Raising a lower bound with dressed operators: 8 electrons in 6 orbitals of the molecule CN=N

The molecule CH₄N₂ (SMILES CN=N, with its heavy atoms numbered from the left). Bond lengths in Å: C–N2 1.43; N2–N3 1.21. We keep 8 electrons in 6 atom-centred combinations of RHF/6-31G orbitals, and freeze the other 16. They are 1 = sp(C→N2), 2 = sp(N2→C), 3 = sp(N3), 4 = sp(N2), 5 = p(N2), 6 = p(N3).

Let a_p and b_p remove an up and a down electron from orbital p, and E_pq = a_p†a_q + b_p†b_q. Then H = Σ h_pq E_pq + ½ Σ (pq|rs) (E_pq E_rs − δ_qr E_ps) is defined by these rounded integrals, with h_pq = h_qp and (pq|rs) = (qp|rs) = (rs|pq). Any others are set to zero. That can drop small repulsion integrals, apart from their mean field, which we add to h. With that and the rounding, this H is only a model of the active space. Energies are in millihartree.
h11 = −2771, h22 = −4168, h33 = −3439, h44 = −3871, h55 = −3858, h66 = −3370, h12 = −493, h13 = −2, h14 = −133, h23 = 82, h24 = −111, h34 = −60, h56 = −85
(11|11) = 761, (11|22) = 519, (11|33) = 217, (11|44) = 364, (11|55) = 399, (11|66) = 249, (22|22) = 967, (22|33) = 316, (22|44) = 652, (22|55) = 727, (22|66) = 357, (33|33) = 799, (33|44) = 310, (33|55) = 329, (33|66) = 647, (44|44) = 777, (44|55) = 649, (44|66) = 331, (55|55) = 737, (55|66) = 371, (66|66) = 714
(12|12) = 15, (14|14) = 9, (15|15) = 3, (24|24) = 51, (25|25) = 77, (36|36) = 80, (45|45) = 77, (56|56) = 6
(11|12) = 23, (11|13) = −7, (11|14) = −37, (11|23) = 5, (11|24) = 26, (11|34) = 4, (11|56) = −7, (22|12) = 14, (22|13) = −7, (22|23) = 13, (22|24) = 39, (22|34) = 7, (22|56) = −23, (33|14) = 7, (33|24) = −22, (33|56) = −17, (44|12) = −10, (44|13) = −5, (44|14) = 29, (44|23) = 9, (44|24) = 21, (44|34) = −4, (44|56) = −18, (55|12) = −3, (55|13) = −6, (55|14) = 15, (55|23) = 5, (55|24) = 20, (55|56) = −17, (66|14) = 4, (66|23) = −4, (66|24) = −21, (66|56) = −15
(12|14) = −3, (12|24) = 5, (14|24) = −4, (15|25) = 4, (15|45) = 7, (16|25) = 3, (16|36) = 3, (23|24) = 5, (24|56) = −5, (25|26) = −6, (25|35) = −3, (25|36) = 3, (25|45) = 39, (25|46) = −5, (26|36) = −4, (26|45) = −5, (35|36) = −6, (35|45) = −3, (36|45) = 8, (36|46) = −5, (45|46) = −5

E₀ is the lowest energy of this finite-basis H for 8 electrons with total spin 0. ⟨H⟩ is linear in the moments γ_pq = ⟨E_pq⟩ and Γ(pq|rs) = ⟨E_pq E_rs⟩ − δ_qr γ_ps, the spin-free one- and two-electron reduced density matrices (RDMs). As H is real, we can take the state to be real, with γ_pq = γ_qp and Γ(pq|rs) = Γ(rs|pq) = Γ(qp|sr). Minimizing ⟨H⟩ over all values of the moments that meet a chosen set of necessary conditions is a semidefinite program, and gives a lower bound (the variational 2-RDM method, or bootstrap).

Our operators are the excitations E_pq, the triplet excitations M_pq = √6 b_p†a_q, the singlet pairs S_pq = b_q a_p + b_p a_q, the triplet pairs T_pq = √6 a_q a_p, the hole pairs S† and T†, and c_p = √2 a_p and c†. The square roots only clear fractions. Averaging a state over all directions of its spin leaves γ and Γ unchanged, so we always do so, for trial states too. Then γ and Γ determine the averages of our operators' products, through ⟨a_p†a_q⟩ = γ_pq/2, ⟨a_p†b_r†b_s a_q⟩ = [2Γ(pq|rs) + Γ(ps|rq)]/6 and ⟨a_p†a_r†a_s a_q⟩ = [Γ(pq|rs) − Γ(ps|rq)]/6, and the same with a and b exchanged.

The N-representability conditions that we impose are:
- Sum rules, two for the number of electrons and one for the total spin: Σ γ_pp = 8, Σ_r Γ(pq|rr) = 7γ_pq and Σ_r Γ(pr|rq) = −2γ_pq.
- The square O†O has ⟨O†O⟩ ≥ 0 for every real combination O of the operators in a chosen basis, so that their moment matrix ⟨A†B⟩ is positive semidefinite. It has a block for each type of operator, and the constant 1 counts as type E. Complete blocks give the P (S, T), Q (S†, T†) and G (E, M) conditions.

For a cubic operator O, the three-body terms cancel in the anticommutator {O†, O} = O†O + OO†, which we take as its square. So ⟨{O†, O}⟩ ≥ 0 is one more condition on the same moments (Erdahl). Cubic operators in the basis get blocks of their own, with entries ⟨{A†, B}⟩. The blocks Ec and Ma hold the products E_pq c_r (spin 1/2) and M_pq a_r (spin 3/2), and if complete they give the T2 condition. Sc and Ta hold S_pq c_r (spin 1/2) and T_pq a_r (spin 3/2), and give T1. Not all are independent, as S_pq c_r + S_qr c_p + S_rp c_q = 0.

This H is small enough to diagonalize, so we do that first. To make a trial state, we take the main kets of the exact lowest state, and optimize and round their amplitudes. This trial state, which we don't normalize, gives an upper bound. In its kets, pq creates the singlet pair a_p†b_q† + a_q†b_p†, and pp creates a_p†b_p†.
ψ = 500|12 33 44 56⟩ + 477|22 33 44 56⟩ + 357|22 33 44 66⟩ + 349|11 33 44 56⟩ + 323|12 33 44 66⟩ + 306|12 33 44 55⟩ + 274|22 33 44 55⟩ + 242|11 33 44 55⟩ + 205|11 33 44 66⟩ + 85|13 22 44 56⟩ + 82|13 22 44 66⟩ − 68|11 23 44 56⟩ − 57|11 23 44 66⟩ + 39|13 22 44 55⟩ − 33|11 23 44 55⟩ − 31|12 44 55 66⟩ − 31|22 33 55 66⟩ − 29|12 33 55 66⟩ + 27|16 25 33 44⟩ − 26|11 44 55 66⟩ − 26|22 44 55 66⟩ − 18|11 33 55 66⟩ − 18|12 34 55 66⟩ − 16|11 22 33 56⟩ − 16|22 34 55 66⟩ − 15|33 44 55 66⟩ − 14|11 34 55 66⟩ + 13|16 22 33 45⟩ − 11|11 22 33 55⟩ + 11|11 22 44 66⟩ − 11|11 24 33 56⟩ − 10|11 22 33 66⟩ − 10|11 24 33 55⟩ + 9|11 22 44 56⟩ + 9|11 25 33 46⟩ − 8|11 24 33 66⟩ − 8|13 22 55 66⟩ + 8|14 33 55 66⟩ + 8|24 33 55 66⟩ + 6|11 23 55 66⟩ − 6|11 25 36 44⟩ − 5|11 22 33 44⟩ + 5|14 22 33 56⟩ − 5|14 22 33 66⟩ − 4|11 22 34 56⟩ − 4|11 22 34 66⟩ + 4|11 22 44 55⟩ + 4|15 22 36 44⟩ + 3|11 24 55 66⟩
Its energy is U ≈ −17695.011, and its correlation energy, counted from the determinant of its most occupied natural orbitals, is 63. The orbitals hold 0.88, 1.15, 1.97, 1.99, 0.97 and 1.03 electrons, each rounded separately. By the gap we mean U minus the lower bound, and by a gain or loss a rise or fall of the lower bound. We also use E₀ to judge our progress and decide when to stop.

We start with every linear and quadratic operator in the basis. The bound is then −17697.878.

The solver's cost grows with the size of the moment matrix, so here we add dressed operators: fixed combinations of up to 4 terms, each of which takes only one row. To find candidates, we take the matrix that each cubic block would have if it were complete, as 1 − θ times its value at the minimizer plus θ times its value in ψ. We search it for small submatrices with a negative eigenvalue, and round the lowest eigenvectors of the most promising. There are three ways to use each: imposing only its own square, adding it to the basis as one operator, so that it can mix with the others in its block, and adding each of its terms separately. Each way includes the one before. At each step we try each candidate as one operator, and keep the one that gains most. Afterwards we compare the three ways for the winner and a random sample of the others. Choices are made before rounding, and ties or very near ties are broken arbitrarily. Gains, losses and computed bounds follow from the rounded gaps, so a very small gain or loss shows as zero. Moments, matrix entries, weights and other diagnostics are each rounded from unrounded values, so they can disagree in the last digits, or show as zero when small. Numbers are computed in floating point unless they are called proved. Proved bounds are rounded outwards, and the windows between them come from the printed numbers, as do percentages. By the minimizer we mean the optimal moments, taken near their analytic centre if they aren't unique.

The dual solution is a certificate: it writes ⟨H⟩ as the bound plus nonnegative terms, such as weighted squares. A term's slack is its value in ψ, so the slacks add up to the gap and show where the bound, or ψ, falls short. In a tight certificate, an operator's square can therefore have a large weight only if the operator nearly annihilates ψ. A certificate's split into squares isn't unique, so squares that we quote in different places can come from different splits. If a square averages to −v at the minimizer, forcing it up to zero should raise the bound by about kv²/2, where k is its stiffness. A new operator often gains more than that, since it allows other squares too. One extra solve gives the stiffness of every square: 1/k = gᵀ(∇²Φ)⁻¹g, where g is the gradient of that average with respect to the independent moments, and Φ = −μ Σ log det is the interior-point solver's barrier, summed over the blocks and scalar inequalities, at the central path's point with μ = gap/200.

Step 1. The gap is 2.867. We try 8 candidates, and show 6.
Terms with most slack, taking at most one from each block: the square of E52 + 0.86 E61 − 0.8 E16 − 0.8 E46 + … with weight 30 has 0.8; the square of T12† + 0.29 T56† + 0.19 T23† + 0.16 T24† + … with weight 100 has 0.31.
The minimizer has Γ(25|52) = −0.599 (−0.577 in ψ; coefficient 77 in ⟨H⟩, counting every term with this moment) and Γ(55|66) = 0.718 (0.713 in ψ). For A = M55a6, B = M22a6 and C = M21a5,
⟨{A†, A}⟩ = 3γ55 − 3Γ(55|55) − Γ(55|66) − 2Γ(56|65) = 0.0073
⟨{A†, B}⟩ = −Γ(22|55) − 2Γ(25|52) = 0.109, ⟨{B†, B}⟩ = 3γ22 − 3Γ(22|22) − Γ(22|66) − 2Γ(26|62) = 1.60
⟨{A†, C}⟩ = Γ(12|56) + 2Γ(16|52) = 0.066, ⟨{B†, C}⟩ = Γ(12|56) − Γ(16|52) = 1.35, ⟨{C†, C}⟩ = 3γ22 − 2Γ(11|22) + Γ(11|55) − Γ(12|21) − Γ(15|51) − 2Γ(22|55) − Γ(25|52) = 1.36
So O = A − 0.16B + 0.1C has ⟨{O†, O}⟩ = −0.0030, against 0.0050 in ψ.
θ | O | ⟨{O†, O}⟩ | in ψ | k | kv²/2 | gain from its square | as one operator | as separate terms
0 | M55a6 − 0.2 M22a6 + 0.14 M21a5 − 0.03 M12a6 | −0.0036 | 0.0057 | 3300 | 0.021 | 0.031 | 0.031 | 0.035
0 | M55a6 − 0.16 M22a6 + 0.1 M21a5 | −0.0030 | 0.0050 | 3500 | 0.016 | 0.020 | 0.020 | 0.022
0 | M11a2 + 0.2 M12a3 + 0.15 M62a6 − 0.14 M61a5 | −0.0026 | 0.0067 | 13000 | 0.044 | 0.044 | 0.044 | 0.056
0 | M61a2 + 0.8 M51a2 | −0.0037 | 0.0070 | 2800 | 0.019 | 0.019 | 0.019 | 0.020
0 | S16c2 − 0.83 S26c1 + 0.2 S16c3 − 0.2 S36c1 | −0.0021 | 0.011 | 1700 | 0.004 | 0.004 | 0.004 | 0.004
0 | S11c2 + 0.8 S22c1 − 0.1 S14c2 + 0.04 S44c2 | −0.0059 | 0.0053 | 3400 | 0.059 | 0.051 | 0.051 | 0.063
We keep S11c2 + 0.8 S22c1 − 0.1 S14c2 + 0.04 S44c2.

Step 2. The gap is 2.816. We try 8 candidates, and show 6.
Slack in each block or other part of the certificate, leaving out any that rounds to zero: E 1.33, M 0.40, S 0.08, S† 0.36, T† 0.57, Sc 0.08.
The minimizer has Γ(25|52) = −0.599 (−0.577 in ψ; coefficient 77 in ⟨H⟩) and Γ(55|66) = 0.718 (0.713 in ψ). For A = M55a6, B = M22a6, C = M21a5 and D = M12a6,
⟨{A†, A}⟩ = 3γ55 − 3Γ(55|55) − Γ(55|66) − 2Γ(56|65) = 0.0055
⟨{A†, B}⟩ = −Γ(22|55) − 2Γ(25|52) = 0.109, ⟨{B†, B}⟩ = 3γ22 − 3Γ(22|22) − Γ(22|66) − 2Γ(26|62) = 1.61
⟨{A†, C}⟩ = Γ(12|56) + 2Γ(16|52) = 0.065, ⟨{B†, C}⟩ = Γ(12|56) − Γ(16|52) = 1.352, ⟨{C†, C}⟩ = 3γ22 − 2Γ(11|22) + Γ(11|55) − Γ(12|21) − Γ(15|51) − 2Γ(22|55) − Γ(25|52) = 1.36
⟨{A†, D}⟩ = −Γ(12|55) − 2Γ(15|52) = −0.016, ⟨{B†, D}⟩ = 3γ12 − 3Γ(12|22) − 2Γ(12|66) − Γ(16|62) = −0.28, ⟨{C†, D}⟩ = 0, ⟨{D†, D}⟩ = 3γ11 − 2Γ(11|22) − 2Γ(11|66) − Γ(12|21) − Γ(16|61) + Γ(22|66) − Γ(26|62) = 1.36
So O = A − 0.2B + 0.14C − 0.03D has ⟨{O†, O}⟩ = −0.0057, against 0.0057 in ψ.
θ | O | ⟨{O†, O}⟩ | in ψ | k | kv²/2 | gain from its square | as one operator | as separate terms
0 | E52c1 − 0.85 E51c2 − 0.2 E52c3 + 0.16 E53c1 | −0.0051 | 0.019 | 2600 | 0.034 | 0.040 | 0.040 | 0.051
0 | M55a6 − 0.2 M22a6 + 0.14 M21a5 − 0.03 M12a6 | −0.0057 | 0.0057 | 3300 | 0.054 | 0.061 | 0.061 | 0.066
0 | M55a6 − 0.16 M22a6 + 0.1 M21a5 | −0.0048 | 0.0050 | 3500 | 0.040 | 0.048 | 0.048 | 0.052
0 | M11a2 + 0.2 M12a3 + 0.15 M62a6 − 0.14 M61a5 | −0.0037 | 0.0067 | 13000 | 0.089 | 0.094 | 0.094 | 0.117
0.7 | M55a6 − 0.1 M22a6 − 0.07 M12a5 + 0.02 M41a6 | −0.0039 | 0.0013 | 4100 | 0.031 | 0.039 | 0.039 | 0.053
0 | S25c1 − 0.8 S15c2 + 0.7 S16c2 − 0.6 S26c1 | −0.0086 | 0.022 | 290 | 0.011 | 0.013 | 0.013 | 0.016
We keep M11a2 + 0.2 M12a3 + 0.15 M62a6 − 0.14 M61a5. To see why M11a2 and M12a3 go together, note that M11a2|13 22 44 56⟩ = −M12a3|22 33 44 56⟩. These kets have amplitudes 85 and 477 in ψ, so they cancel in M11a2 + 0.18 M12a3. Its square averages to 0.0060 in ψ, against 0.059 for M11a2 alone.

Step 3. The gap is 2.722. We try 7 candidates, and show 4.
The minimizer has Γ(25|52) = −0.595 (−0.577 in ψ; coefficient 77 in ⟨H⟩) and Γ(12|21) = 0.527 (0.523 in ψ; coefficient 15 in ⟨H⟩). For A = M21a2, B = M21a3, C = M62a5 and D = M51a5,
⟨{A†, A}⟩ = 3γ22 − Γ(11|22) − 2Γ(12|21) − 3Γ(22|22) = 0.0344
⟨{A†, B}⟩ = Γ(11|23) − Γ(12|31) − 3Γ(22|23) = −0.1594, ⟨{B†, B}⟩ = 3γ22 − 2Γ(11|22) + Γ(11|33) − Γ(12|21) − Γ(13|31) − 2Γ(22|33) − Γ(23|32) = 0.844
⟨{A†, C}⟩ = Γ(12|65) + 2Γ(15|62) = −0.0509, ⟨{B†, C}⟩ = 0, ⟨{C†, C}⟩ = 3γ66 + Γ(22|55) − 2Γ(22|66) − Γ(25|52) − Γ(26|62) − 2Γ(55|66) − Γ(56|65) = 0.788
⟨{A†, D}⟩ = −Γ(22|55) − 2Γ(25|52) = 0.1012, ⟨{B†, D}⟩ = −Γ(23|55) − 2Γ(25|53) = −0.002, ⟨{C†, D}⟩ = −2Γ(12|65) − Γ(15|62) = −1.212, ⟨{D†, D}⟩ = 3γ55 − Γ(11|55) − 2Γ(15|51) − 3Γ(55|55) = 1.994
So O = A + 0.2B − 0.2C − 0.16D has ⟨{O†, O}⟩ = −0.0025, against 0.0054 in ψ.
θ | O | ⟨{O†, O}⟩ | in ψ | k | kv²/2 | gain from its square | as one operator | as separate terms
0 | E61c2 − 0.9 E52c1 − 0.84 E62c1 + 0.72 E51c2 | −0.0042 | 0.026 | 900 | 0.008 | 0.008 | 0.008 | 0.011
0 | M21a2 + 0.2 M21a3 − 0.2 M62a5 − 0.16 M51a5 | −0.0025 | 0.0054 | 13000 | 0.041 | 0.044 | 0.093 | 0.174
0 | M61a2 + 0.14 M62a3 | −0.0017 | 0.0044 | 16000 | 0.023 | 0.026 | 0.026 | 0.027
0 | M55a6 − 0.15 M22a6 + 0.1 M21a5 − 0.1 M43a6 | −0.0040 | 0.0033 | 3800 | 0.030 | 0.033 | 0.033 | 0.035
We keep M21a2 + 0.2 M21a3 − 0.2 M62a5 − 0.16 M51a5. Note that M21a2|11 23 44 56⟩ = M21a3|11 33 44 56⟩. These kets have amplitudes −68 and 349 in ψ, so they cancel in M21a2 + 0.19 M21a3. Its square averages to 0.0070 in ψ, against 0.037 for M21a2 alone.

Step 4. The gap is 2.629. We try 7 candidates, and show 5.
The minimizer has Γ(26|62) = −0.559 (−0.573 in ψ; coefficient 0 in ⟨H⟩) and Γ(22|66) = 1.220 (1.214 in ψ). For A = M61a2, B = M51a2, C = M52a3 and D = M62a3,
⟨{A†, A}⟩ = 3γ66 + Γ(11|22) − 2Γ(11|66) − Γ(12|21) − Γ(16|61) − 2Γ(22|66) − Γ(26|62) = 0.0300
⟨{A†, B}⟩ = 3γ56 − 2Γ(11|56) − Γ(15|61) − 2Γ(22|56) − Γ(25|62) = −0.0425, ⟨{B†, B}⟩ = 3γ55 + Γ(11|22) − 2Γ(11|55) − Γ(12|21) − Γ(15|51) − 2Γ(22|55) − Γ(25|52) = 0.0561
⟨{A†, C}⟩ = 2Γ(13|56) + Γ(16|53) = 0.206, ⟨{B†, C}⟩ = Γ(12|23) − Γ(13|22) + 2Γ(13|55) + Γ(15|53) = −0.317, ⟨{C†, C}⟩ = 3γ55 + Γ(22|33) − 2Γ(22|55) − Γ(23|32) − Γ(25|52) − 2Γ(33|55) − Γ(35|53) = 1.81
⟨{A†, D}⟩ = Γ(12|23) − Γ(13|22) + 2Γ(13|66) + Γ(16|63) = −0.220, ⟨{B†, D}⟩ = 2Γ(13|65) + Γ(15|63) = 0.284, ⟨{C†, D}⟩ = 3γ56 − 2Γ(22|56) − Γ(25|62) − 2Γ(33|56) − Γ(35|63) = −1.53, ⟨{D†, D}⟩ = 3γ66 + Γ(22|33) − 2Γ(22|66) − Γ(23|32) − Γ(26|62) − 2Γ(33|66) − Γ(36|63) = 1.54
So O = A + 0.8B + 0.1C + 0.1D has ⟨{O†, O}⟩ = −0.0073, against 0.0031 in ψ.
θ | O | ⟨{O†, O}⟩ | in ψ | k | kv²/2 | gain from its square | as one operator | as separate terms
0 | M61a2 + 0.14 M62a3 | −0.0014 | 0.0044 | 16000 | 0.016 | 0.015 | 0.015 | 0.015
0 | M61a2 + 0.8 M51a2 + 0.1 M52a3 + 0.1 M62a3 | −0.0073 | 0.0031 | 2600 | 0.069 | 0.071 | 0.071 | 0.090
0 | M51a2 + 0.6 M61a2 + 0.1 M52a3 | −0.0049 | 0.0031 | 3900 | 0.047 | 0.046 | 0.046 | 0.048
0 | M61a2 + 0.14 M62a3 + 0.03 M21a5 | −0.0024 | 0.0049 | 12000 | 0.035 | 0.034 | 0.034 | 0.037
0 | M61a2 + 0.14 M62a3 − 0.02 M12a5 | −0.0020 | 0.0047 | 14000 | 0.028 | 0.027 | 0.027 | 0.027
We keep M61a2 + 0.8 M51a2 + 0.1 M52a3 + 0.1 M62a3. Note that M61a2|13 22 44 56⟩ = −M62a3|22 33 44 56⟩ and M61a2|15 22 36 44⟩ = M62a3|22 33 44 56⟩. In ψ, |13 22 44 56⟩, |15 22 36 44⟩ and |22 33 44 56⟩ have amplitudes 85, 4 and 477, so they cancel in M61a2 + 0.17 M62a3. Its square averages to 0.0057 in ψ, against 0.036 for M61a2 alone.

Step 5. The gap is 2.558. We try 5 candidates.
The minimizer has Γ(26|62) = −0.561 (−0.573 in ψ; coefficient 0 in ⟨H⟩) and Γ(12|21) = 0.527 (0.523 in ψ; coefficient 15 in ⟨H⟩). For A = M61a2 and B = M62a3,
⟨{A†, A}⟩ = 3γ66 + Γ(11|22) − 2Γ(11|66) − Γ(12|21) − Γ(16|61) − 2Γ(22|66) − Γ(26|62) = 0.0306
⟨{A†, B}⟩ = Γ(12|23) − Γ(13|22) + 2Γ(13|66) + Γ(16|63) = −0.2212, ⟨{B†, B}⟩ = 3γ66 + Γ(22|33) − 2Γ(22|66) − Γ(23|32) − Γ(26|62) − 2Γ(33|66) − Γ(36|63) = 1.543
So O = A + 0.14B has ⟨{O†, O}⟩ = −0.0011, against 0.0044 in ψ.
θ | O | ⟨{O†, O}⟩ | in ψ | k | kv²/2 | gain from its square | as one operator | as separate terms
0 | E61c2 − 0.85 E52c1 − 0.85 E62c1 + 0.7 E51c2 | −0.0045 | 0.022 | 930 | 0.009 | 0.009 | 0.009 | 0.011
0 | M61a2 + 0.14 M62a3 | −0.0011 | 0.0044 | 15000 | 0.009 | 0.009 | 0.009 | 0.010
0 | M55a6 − 0.15 M22a6 + 0.1 M21a5 − 0.1 M43a6 | −0.0025 | 0.0033 | 3900 | 0.012 | 0.012 | 0.013 | 0.022
0 | M11a2 + 0.6 M31a2 + 0.17 M12a3 + 0.04 M62a6 | −0.0012 | 0.0056 | 6200 | 0.004 | 0.005 | 0.028 | 0.061
0 | M55a6 − 0.17 M22a6 + 0.13 M21a5 + 0.02 M22a5 | −0.0025 | 0.0036 | 3500 | 0.011 | 0.012 | 0.012 | 0.021
We keep M11a2 + 0.6 M31a2 + 0.17 M12a3 + 0.04 M62a6.

Step 6. The gap is 2.530. We try 5 candidates.
The minimizer has Γ(25|52) = −0.592 (−0.577 in ψ; coefficient 77 in ⟨H⟩) and Γ(55|66) = 0.718 (0.713 in ψ). For A = M55a6, B = M22a6, C = M21a5 and D = M22a5,
⟨{A†, A}⟩ = 3γ55 − 3Γ(55|55) − Γ(55|66) − 2Γ(56|65) = 0.0064
⟨{A†, B}⟩ = −Γ(22|55) − 2Γ(25|52) = 0.0937, ⟨{B†, B}⟩ = 3γ22 − 3Γ(22|22) − Γ(22|66) − 2Γ(26|62) = 1.615
⟨{A†, C}⟩ = Γ(12|56) + 2Γ(16|52) = 0.0562, ⟨{B†, C}⟩ = Γ(12|56) − Γ(16|52) = 1.361, ⟨{C†, C}⟩ = 3γ22 − 2Γ(11|22) + Γ(11|55) − Γ(12|21) − Γ(15|51) − 2Γ(22|55) − Γ(25|52) = 1.370
⟨{A†, D}⟩ = Γ(22|56) + 2Γ(25|62) = −0.001, ⟨{B†, D}⟩ = −Γ(22|56) − 2Γ(25|62) = 0.00, ⟨{C†, D}⟩ = −3Γ(12|22) + Γ(12|55) − Γ(15|52) = −0.29, ⟨{D†, D}⟩ = 3γ22 − 3Γ(22|22) − Γ(22|55) − 2Γ(25|52) = 1.81
So O = A − 0.16B + 0.13C + 0.02D has ⟨{O†, O}⟩ = −0.0019, against 0.0031 in ψ.
θ | O | ⟨{O†, O}⟩ | in ψ | k | kv²/2 | gain from its square | as one operator | as separate terms
0 | E61c2 − 0.9 E52c1 − 0.85 E62c1 + 0.73 E51c2 | −0.0034 | 0.024 | 840 | 0.005 | 0.004 | 0.004 | 0.007
0 | M61a2 + 0.14 M62a3 | −0.00084 | 0.0044 | 14000 | 0.005 | 0.004 | 0.004 | 0.005
0 | M61a5 − 0.723 M62a6 − 0.2 M52a6 − 0.13 M63a5 | −0.000046 | 0.017 | 2100 | <0.001 | 0.000 | 0.245 | 0.302
0 | M55a6 + 0.4 M65a6 − 0.16 M22a6 + 0.1 M21a5 | −0.0033 | 0.0047 | 4600 | 0.025 | 0.027 | 0.028 | 0.053
0 | M55a6 − 0.16 M22a6 + 0.13 M21a5 + 0.02 M22a5 | −0.0019 | 0.0031 | 3600 | 0.006 | 0.006 | 0.006 | 0.016
We keep M61a5 − 0.723 M62a6 − 0.2 M52a6 − 0.13 M63a5. Note that (M61a5)†|22 33 44 66⟩ = (M62a6)†|12 33 44 56⟩. These kets have amplitudes 357 and 500 in ψ, so they cancel in the adjoint of M61a5 − 0.71 M62a6. Its square averages to 0.068 in ψ, against 1.0 for M61a5 alone.

Step 7. The gap is 2.285. We try 6 candidates, and show 5.
The minimizer has Γ(26|62) = −0.570 (−0.573 in ψ; coefficient 0 in ⟨H⟩). For A = M61a2, B = M62a3, C = M21a5 and D = M12a5,
⟨{A†, A}⟩ = 3γ66 + Γ(11|22) − 2Γ(11|66) − Γ(12|21) − Γ(16|61) − 2Γ(22|66) − Γ(26|62) = 0.0312
⟨{A†, B}⟩ = Γ(12|23) − Γ(13|22) + 2Γ(13|66) + Γ(16|63) = −0.2212, ⟨{B†, B}⟩ = 3γ66 + Γ(22|33) − 2Γ(22|66) − Γ(23|32) − Γ(26|62) − 2Γ(33|66) − Γ(36|63) = 1.552
⟨{A†, C}⟩ = −3Γ(25|26) = −0.038, ⟨{B†, C}⟩ = 0, ⟨{C†, C}⟩ = 3γ22 − 2Γ(11|22) + Γ(11|55) − Γ(12|21) − Γ(15|51) − 2Γ(22|55) − Γ(25|52) = 1.37
⟨{A†, D}⟩ = 3Γ(15|16) = 0.027, ⟨{B†, D}⟩ = −Γ(15|36) − 2Γ(16|35) = −0.01, ⟨{C†, D}⟩ = −3Γ(12|12) = −1.16, ⟨{D†, D}⟩ = 3γ11 − 2Γ(11|22) − 2Γ(11|55) − Γ(12|21) − Γ(15|51) + Γ(22|55) − Γ(25|52) = 1.19
So O = A + 0.14B + 0.06C + 0.04D has ⟨{O†, O}⟩ = −0.0016, against 0.0045 in ψ.
θ | O | ⟨{O†, O}⟩ | in ψ | k | kv²/2 | gain from its square | as one operator | as separate terms
0 | M61a2 + 0.14 M62a3 + 0.03 M21a5 | −0.0014 | 0.0049 | 11000 | 0.011 | 0.011 | 0.022 | 0.022
0 | M61a2 + 0.14 M62a3 − 0.02 M12a5 | −0.00086 | 0.0047 | 11000 | 0.004 | 0.004 | 0.013 | 0.014
0 | M61a2 + 0.15 M61a3 + 0.03 M21a5 + 0.03 M62a4 | −0.0027 | 0.0034 | 12000 | 0.044 | 0.045 | 0.069 | 0.073
0 | M61a2 + 0.14 M62a3 + 0.06 M21a5 + 0.04 M12a5 | −0.0016 | 0.0045 | 11000 | 0.014 | 0.018 | 0.027 | 0.028
0 | M55a6 − 0.13 M22a6 + 0.1 M21a5 + 0.02 M22a5 | −0.0010 | 0.0023 | 3800 | 0.002 | 0.003 | 0.016 | 0.027
We keep M61a2 + 0.15 M61a3 + 0.03 M21a5 + 0.03 M62a4. Note that M61a2|13 22 44 56⟩ = −M61a3|12 33 44 56⟩ and M61a2|15 22 36 44⟩ = M61a3|12 33 44 56⟩. In ψ, |13 22 44 56⟩, |15 22 36 44⟩ and |12 33 44 56⟩ have amplitudes 85, 4 and 500, so they cancel in M61a2 + 0.16 M61a3. Its square averages to 0.0036 in ψ, against 0.036 for M61a2 alone.

Step 8. The gap is 2.216. We try 4 candidates.
The minimizer has Γ(55|66) = 0.718 (0.713 in ψ) and Γ(55|55) = 0.2775 (0.2764 in ψ). For A = M55a6, B = M22a6 and C = M21a5,
⟨{A†, A}⟩ = 3γ55 − 3Γ(55|55) − Γ(55|66) − 2Γ(56|65) = 0.00484
⟨{A†, B}⟩ = −Γ(22|55) − 2Γ(25|52) = 0.07787, ⟨{B†, B}⟩ = 3γ22 − 3Γ(22|22) − Γ(22|66) − 2Γ(26|62) = 1.631
⟨{A†, C}⟩ = Γ(12|56) + 2Γ(16|52) = 0.0479, ⟨{B†, C}⟩ = Γ(12|56) − Γ(16|52) = 1.3610, ⟨{C†, C}⟩ = 3γ22 − 2Γ(11|22) + Γ(11|55) − Γ(12|21) − Γ(15|51) − 2Γ(22|55) − Γ(25|52) = 1.370
So O = A − 0.11B + 0.073C has ⟨{O†, O}⟩ = −0.00012, against 0.0023 in ψ.
θ | O | ⟨{O†, O}⟩ | in ψ | k | kv²/2 | gain from its square | as one operator | as separate terms
0 | M31a2 + 0.6 M21a2 + 0.2 M32a4 + 0.15 M21a3 | −0.0017 | 0.0045 | 6500 | 0.009 | 0.009 | 0.067 | 0.106
0 | M55a6 − 0.12 M22a6 − 0.05 M12a5 + 0.04 M21a5 | −0.00051 | 0.0019 | 4000 | 0.001 | 0.000 | 0.005 | 0.028
0 | M55a6 − 0.1 M22a6 − 0.07 M12a5 | −0.00022 | 0.0019 | 4100 | <0.001 | 0.000 | 0.006 | 0.015
0 | M55a6 − 0.11 M22a6 + 0.073 M21a5 | −0.00012 | 0.0023 | 4000 | <0.001 | 0.000 | 0.005 | 0.020
We keep M31a2 + 0.6 M21a2 + 0.2 M32a4 + 0.15 M21a3. Since M32a4 puts an electron into the nearly full sp(N3), and its adjoint puts an electron into the nearly full sp(N2), both nearly annihilate ψ, and its square averages to only 0.063 there.

Step 9. The gap is 2.149. We try 3 candidates.
The off-diagonal moments that lower the minimizer's energy most, relative to ψ, are γ14 = 0.0181 (0.0149 in ψ; coefficient −266 in ⟨H⟩), Γ(25|52) = −0.584 (−0.577 in ψ; coefficient 77 in ⟨H⟩), γ23 = −0.1564 (−0.1534 in ψ; coefficient 164 in ⟨H⟩) and Γ(24|24) = −0.018 (−0.013 in ψ; coefficient 51 in ⟨H⟩).
The minimizer has Γ(11|55) = 0.887 (0.882 in ψ) and Γ(15|51) = −0.404 (−0.409 in ψ; coefficient 3 in ⟨H⟩). For A = M51a2, B = M51a3, C = M61a2 and D = M61a3,
⟨{A†, A}⟩ = 3γ55 + Γ(11|22) − 2Γ(11|55) − Γ(12|21) − Γ(15|51) − 2Γ(22|55) − Γ(25|52) = 0.05611
⟨{A†, B}⟩ = Γ(11|23) − Γ(12|31) − 2Γ(23|55) − Γ(25|53) = −0.2609, ⟨{B†, B}⟩ = 3γ55 + Γ(11|33) − 2Γ(11|55) − Γ(13|31) − Γ(15|51) − 2Γ(33|55) − Γ(35|53) = 1.228
⟨{A†, C}⟩ = 3γ56 − 2Γ(11|56) − Γ(15|61) − 2Γ(22|56) − Γ(25|62) = −0.0398, ⟨{B†, C}⟩ = −2Γ(23|56) − Γ(26|53) = 0.168, ⟨{C†, C}⟩ = 3γ66 + Γ(11|22) − 2Γ(11|66) − Γ(12|21) − Γ(16|61) − 2Γ(22|66) − Γ(26|62) = 0.033
⟨{A†, D}⟩ = −2Γ(23|65) − Γ(25|63) = 0.2673, ⟨{B†, D}⟩ = 3γ56 − 2Γ(11|56) − Γ(15|61) − 2Γ(33|56) − Γ(35|63) = −1.151, ⟨{C†, D}⟩ = Γ(11|23) − Γ(12|31) − 2Γ(23|66) − Γ(26|63) = −0.205, ⟨{D†, D}⟩ = 3γ66 + Γ(11|33) − 2Γ(11|66) − Γ(13|31) − Γ(16|61) − 2Γ(33|66) − Γ(36|63) = 1.323
So O = A + 0.12B − 0.1C − 0.1D has ⟨{O†, O}⟩ = −0.0013, against 0.0031 in ψ.
θ | O | ⟨{O†, O}⟩ | in ψ | k | kv²/2 | gain from its square | as one operator | as separate terms
0 | M51a2 + 0.12 M51a3 − 0.1 M61a2 − 0.1 M61a3 | −0.0013 | 0.0031 | 8300 | 0.007 | 0.007 | 0.013 | 0.050
0 | M61a2 + 0.14 M62a3 + 0.08 M11a5 − 0.07 M12a6 | −0.00031 | 0.0045 | 12000 | 0.001 | 0.000 | 0.036 | 0.054
0 | M55a6 + 0.5 M65a6 − 0.126 M22a6 + 0.094 M21a5 | −0.000070 | 0.0027 | 3900 | <0.001 | 0.000 | 0.015 | 0.028
We keep M61a2 + 0.14 M62a3 + 0.08 M11a5 − 0.07 M12a6.

Step 10. The gap is 2.113. We try 1 candidate.
θ | O | ⟨{O†, O}⟩ | in ψ | k | kv²/2 | gain from its square | as one operator | as separate terms
0 | M51a2 + 0.21 M51a3 − 0.1 M43a6 + 0.01 M11a6 | −0.00026 | 0.0039 | 9500 | <0.001 | 0.000 | 0.031 | 0.059
We keep M51a2 + 0.21 M51a3 − 0.1 M43a6 + 0.01 M11a6. Since M43a6 puts an electron into the nearly full sp(N2), and its adjoint puts an electron into the nearly full sp(N3), both nearly annihilate ψ, and its square averages to only 0.045 there.

Step 11. The gap is 2.082. We try 1 candidate.
Slack by part: E 0.63, M 0.29, S 0.04, S† 0.23, T† 0.30, Ma 0.47, Sc 0.12.
Terms with most slack: the square of E66 + 0.5 E33 − 0.42 E65 − 1.72 + … with weight 186 has 0.25; the square of M11a2 − 0.81 M61a5 + 0.62 M62a6 + 0.53 M31a2 + … with weight 20 has 0.23; the square of M22 + M11 + 0.97 M33 + 0.6 M55 + … with weight 35 has 0.20.
θ | O | ⟨{O†, O}⟩ | in ψ | k | kv²/2 | gain from its square | as one operator | as separate terms
0 | M55a6 + 0.5 M65a6 − 0.12 M22a6 + 0.09 M21a5 | −0.00075 | 0.0026 | 4900 | 0.001 | 0.002 | 0.041 | 0.055
We keep M55a6 + 0.5 M65a6 − 0.12 M22a6 + 0.09 M21a5.

With 11 dressed operators, the bound is −17697.052 and the gap is 2.041. We stop here to keep the program small. The operators' squares alone would leave a gap of 2.517, and their separate terms (31 operators) would leave 1.668.
For comparison, a greedy search with up to 11 plain operators, which also adds many operators at once and prunes them, ends up keeping none. It takes one step, to a gap of 2.442 with 11 operators added, but we undo it because it gains less per operator than this search's threshold for a last step, about 1.5% of the gap. For the dressed operators the threshold was 0.5%, so the comparison isn't on equal terms.

Completing every cubic block would leave a gap of 0.086.

The sum-of-squares certificate for the conditions that we chose, rounded to rational numbers and verified in exact arithmetic, proves E₀ ≥ −17697.052. These are some of its main squares:
weight | operator | slack
226 | E11 + 0.75 E21 − 0.54 E22 − 0.96 + … | 0.10
175 | E66 + 0.51 E33 − 0.43 E65 − 1.6 + … | 0.23
102 | S12† + 0.68 S22† + 0.54 S11† + 0.14 S13† + … | 0.01
49 | M22 + 0.8 M33 + 0.61 M11 − 0.55 M21 + … | 0.18
28 | M11 − 0.64 M12 + 0.57 M21 − 0.55 M65 + … | 0.07
24 | S56† + 0.96 S66† + 0.6 S55† − 0.18 S14† + … | 0.01

With the trial state, we have proved −17697.052 ≤ E₀ ≤ −17695.010, a window of 2.042, or 3.2% of ψ's correlation energy. Our earlier diagonalization gave E₀ ≈ −17695.065, so the lower bound is off by 1.987 and the upper by 0.055.